An image state outside a dielectric in a pressing field

The image charge is 0.5, and its plane lies β = 1 behind the wall, so v = 0.125/(z + 1). In atomic units H = −½ d²/dz² + V on the continuum z > 0, with a hard wall at 0 and V = −v + 0.002z. Enclose E, the second level.

Bounds are rounded outwards (lower ones down, upper ones up), and coefficients so as to lower each tangent and raise the parabola. Gaps and percentages come from the printed numbers.

Near 0, v ≈ 0.125 − 0.125z, and far out v ≈ 0.125/z − 0.125/z². Since V ≥ −0.125/z, the Coulomb level with one node, n = 2, gives E ≥ −0.125²/(2·2²) = −1/512. V is convex in 1/z, so it lies above its tangent at z = 11, 0.04313 − 0.3471/z. Hence E ≥ 0.04313 − 0.3471²/(2·2²) ≥ 0.02807. V is concave in z², so it lies below the parabola 0.00678 + 0.00007018z² that touches at z = 17. Its frequency is ω = √0.00014036, so E ≤ 0.00678 + 3.5ω ≤ 0.04825.

Some values, each from the unrounded v:
z | z·v | V | tangent | parabola
0.5 | 0.0417 | −0.0823 | −0.651 | 0.00680
2 | 0.0833 | −0.0377 | −0.130 | 0.00706
4 | 0.100 | −0.0170 | −0.0436 | 0.00790
8 | 0.111 | 0.00211 | −2.58e-4 | 0.0113
10 | 0.114 | 0.00864 | 0.00842 | 0.0138
20 | 0.119 | 0.0340 | 0.0258 | 0.0349
40 | 0.122 | 0.0770 | 0.0345 | 0.119
80 | 0.123 | 0.158 | 0.0388 | 0.456

Temple's E ≥ ⟨H⟩ − variance/(ρ − ⟨H⟩) needs a floor ρ under all but two levels. The tangent at z = 16, with n = 3, gives 0.06356 − 0.6228²/(2·3²) ≥ 0.04201. Counting nodes in a staircase below V gives ρ = 0.0608.

Lehmann's and Ritz's bounds from z (1 + αz)exp(−αz), with a geometric sequence of α chosen afresh in each row. The moments (uncertified) are Ritz's, and the variance is that of the mixture with the highest Temple bound. Gaps are relative to the last ⟨v⟩.
functions | first α | ratio | ⟨z⟩ | ⟨v⟩ | variance | lower | upper | gap/⟨v⟩ | seconds, given the α
2 | 0.2 | 1.2 | 17.0 | 0.0107 | 6.2e-5 | 0.0391 | 0.0426 | 0.33 | 0.01
3 | 0.24 | 1.2 | 16.2 | 0.0105 | 2.1e-5 | 0.0406 | 0.0417 | 0.10 | 0.01
4 | 0.2 | 1.2 | 15.6 | 0.0108 | 2.9e-5 | 0.04075 | 0.04155 | 0.076 | 0.01
6 | 0.2 | 1.2 | 15.8 | 0.0105 | 3.3e-6 | 0.041321 | 0.041357 | 0.0034 | 0.02
9 | 0.2 | 1.2 | 15.8 | 0.0105 | 9.2e-8 | 0.0413356 | 0.0413396 | 3.8e-4 | 0.03
13 | 0.2 | 1.2 | 15.8 | 0.0105 | 1.6e-9 | 0.041339141 | 0.041339209 | 6.5e-6 | 0.03
18 | 0.09 | 1.2 | 15.8 | 0.0105 | 2.7e-11 | 0.0413391936 | 0.0413391950 | 1.3e-7 | 0.06

So 0.0413391936 ≤ E ≤ 0.0413391950. Half of the variance comes from z < 8.2 with two functions, and from z < 47 with 18. Relative to ⟨v⟩, the earlier lower bounds fall short of the best upper one by 412% (Coulomb) and 126% (tangent).

Varying the pressing field:
the pressing field | tangent | parabola | lower | upper
0.0007 | 0.01157 | 0.02246 | 0.017937 | 0.017938
0.0014 | 0.02098 | 0.03732 | 0.031377 | 0.031378
0.002 | 0.02807 | 0.04825 | 0.041339 | 0.041340
0.0028 | 0.03658 | 0.06136 | 0.053321 | 0.053324
0.0056 | 0.0619 | 0.10002 | 0.088915 | 0.088916